Testing six moments of two qubits

X, Y, Z are Pauli matrices. Does any state have these means?
  (a) ⟨X₁⟩ = −0.8, ⟨X₂⟩ = 1, ⟨Z₁⟩ = −0.6, ⟨X₁X₂⟩ = −0.8, ⟨X₁Z₂⟩ = 0, ⟨Y₁Y₂⟩ = 0.2
  (b) ⟨X₁⟩ = 0.8, ⟨X₂⟩ = 0.8, ⟨Z₁⟩ = 0, ⟨X₁X₂⟩ = 1, ⟨X₁Z₂⟩ = −0.2, ⟨Y₁Y₂⟩ = 0.6
  (c) ⟨X₁⟩ = 0, ⟨X₂⟩ = −0.6, ⟨Z₁⟩ = 0.8, ⟨X₁X₂⟩ = 0, ⟨X₁Z₂⟩ = 0.8, ⟨Y₁Y₂⟩ = −0.8
  (d) ⟨X₁⟩ = −1, ⟨X₂⟩ = 0.8, ⟨Z₁⟩ = 0, ⟨X₁X₂⟩ = −0.8, ⟨X₁Z₂⟩ = 0.6, ⟨Y₁Y₂⟩ = −0.2

(a) For A = x₁·X₁X₂ + x₂·iY₁X₂ + x₃·Z₁Z₂ + x₄·iY₁Z₂ + x₅·iZ₁Y₂ with real x, every state has ⟨A†A⟩ = xᵀMx ≥ 0. Here Mᵢⱼ is the real part of ⟨Oᵢ†Oⱼ⟩, for the operators O in A:
  M₁₁ = 1; M₁₂ = −⟨Z₁⟩; M₁₃ = −⟨Y₁Y₂⟩; M₁₄ = 0; M₁₅ = 0
  M₂₂ = 1; M₂₃ = 0; M₂₄ = 0; M₂₅ = −⟨X₁Z₂⟩
  M₃₃ = 1; M₃₄ = ⟨X₁⟩; M₃₅ = ⟨X₂⟩
  M₄₄ = 1; M₄₅ = ⟨X₁X₂⟩
  M₅₅ = 1
With the given numbers, M = [[1, 0.6, −0.2, 0, 0], [0.6, 1, 0, 0, 0], [−0.2, 0, 1, −0.8, 1], [0, 0, −0.8, 1, −0.8], [0, 0, 1, −0.8, 1]]. No principal 2 × 2 minor is negative. Completing squares,
  5xᵀMx = (1/5)(3x₁ + 5x₂)² + (1/80)(16x₁ − 5x₃)² + (1/5)(−4x₃ + 5x₄ − 4x₅)² + (9/5)(x₃ + x₅)² − (5/16)x₃².

The squared forms are independent, so a negative coefficient makes xᵀMx negative for some x, and no state has these means. For example, A = X₁X₂ − iY₁X₂ + 3Z₁Z₂ − 3iZ₁Y₂ demands 20 + 2⟨Z₁⟩ − 6⟨Y₁Y₂⟩ − 6⟨X₁Z₂⟩ − 18⟨X₂⟩ ≥ 0, but 20 + 2·(−0.6) − 6·0.2 − 18 = −0.4.

(b) With the given numbers, M = [[1, 0, −0.6, 0, 0], [0, 1, 0, 0, 0.2], [−0.6, 0, 1, 0.8, 0.8], [0, 0, 0.8, 1, 1], [0, 0.2, 0.8, 1, 1]]. Completing squares,
  5xᵀMx = (1/5)(5x₁ − 3x₃)² + (1/5)(5x₂ + x₅)² + (1/5)(4x₃ + 5x₄ + 5x₅)² − (1/5)x₅².

No state has these means: A = X₁X₂ + iY₁X₂ + 2Z₁Z₂ + 3iY₁Z₂ − 4iZ₁Y₂ demands 31 − 2⟨Z₁⟩ − 4⟨Y₁Y₂⟩ + 8⟨X₁Z₂⟩ + 12⟨X₁⟩ − 16⟨X₂⟩ − 24⟨X₁X₂⟩ ≥ 0, but 31 − 4·0.6 + 8·(−0.2) + 12·0.8 − 16·0.8 − 24 = −0.2.

(c) With the given numbers, M = [[1, −0.8, 0.8, 0, 0], [−0.8, 1, 0, 0, −0.8], [0.8, 0, 1, 0, −0.6], [0, 0, 0, 1, 0], [0, −0.8, −0.6, 0, 1]]. Completing squares,
  5xᵀMx = 5x₄² + (1/5)(5x₁ − 4x₂ + 4x₃)² + (1/5)(−4x₂ − 3x₃ + 5x₅)² − (1/35)(7x₂ − 4x₃)² + (16/35)x₃².

No state has these means: A = 2X₁X₂ + 2iY₁X₂ − Z₁Z₂ + iZ₁Y₂ demands 10 − 8⟨Z₁⟩ + 4⟨Y₁Y₂⟩ − 4⟨X₁Z₂⟩ − 2⟨X₂⟩ ≥ 0, but 10 − 8·0.8 + 4·(−0.8) − 4·0.8 − 2·(−0.6) = −1.6.

(d) With the given numbers, M = [[1, 0, 0.2, 0, 0], [0, 1, 0, 0, −0.6], [0.2, 0, 1, −1, 0.8], [0, 0, −1, 1, −0.8], [0, −0.6, 0.8, −0.8, 1]]. Completing squares,
  5xᵀMx = (1/5)(5x₁ + x₃)² + (1/5)(5x₂ − 3x₅)² + (1/5)(5x₃ − 5x₄ + 4x₅)² − (1/5)x₃².

No state has these means: A = X₁X₂ + iY₁X₂ − 4Z₁Z₂ − 3iY₁Z₂ + 2iZ₁Y₂ demands 31 − 2⟨Z₁⟩ + 8⟨Y₁Y₂⟩ − 4⟨X₁Z₂⟩ + 24⟨X₁⟩ − 16⟨X₂⟩ − 12⟨X₁X₂⟩ ≥ 0, but 31 + 8·(−0.2) − 4·0.6 + 24·(−1) − 16·0.8 − 12·(−0.8) = −0.2.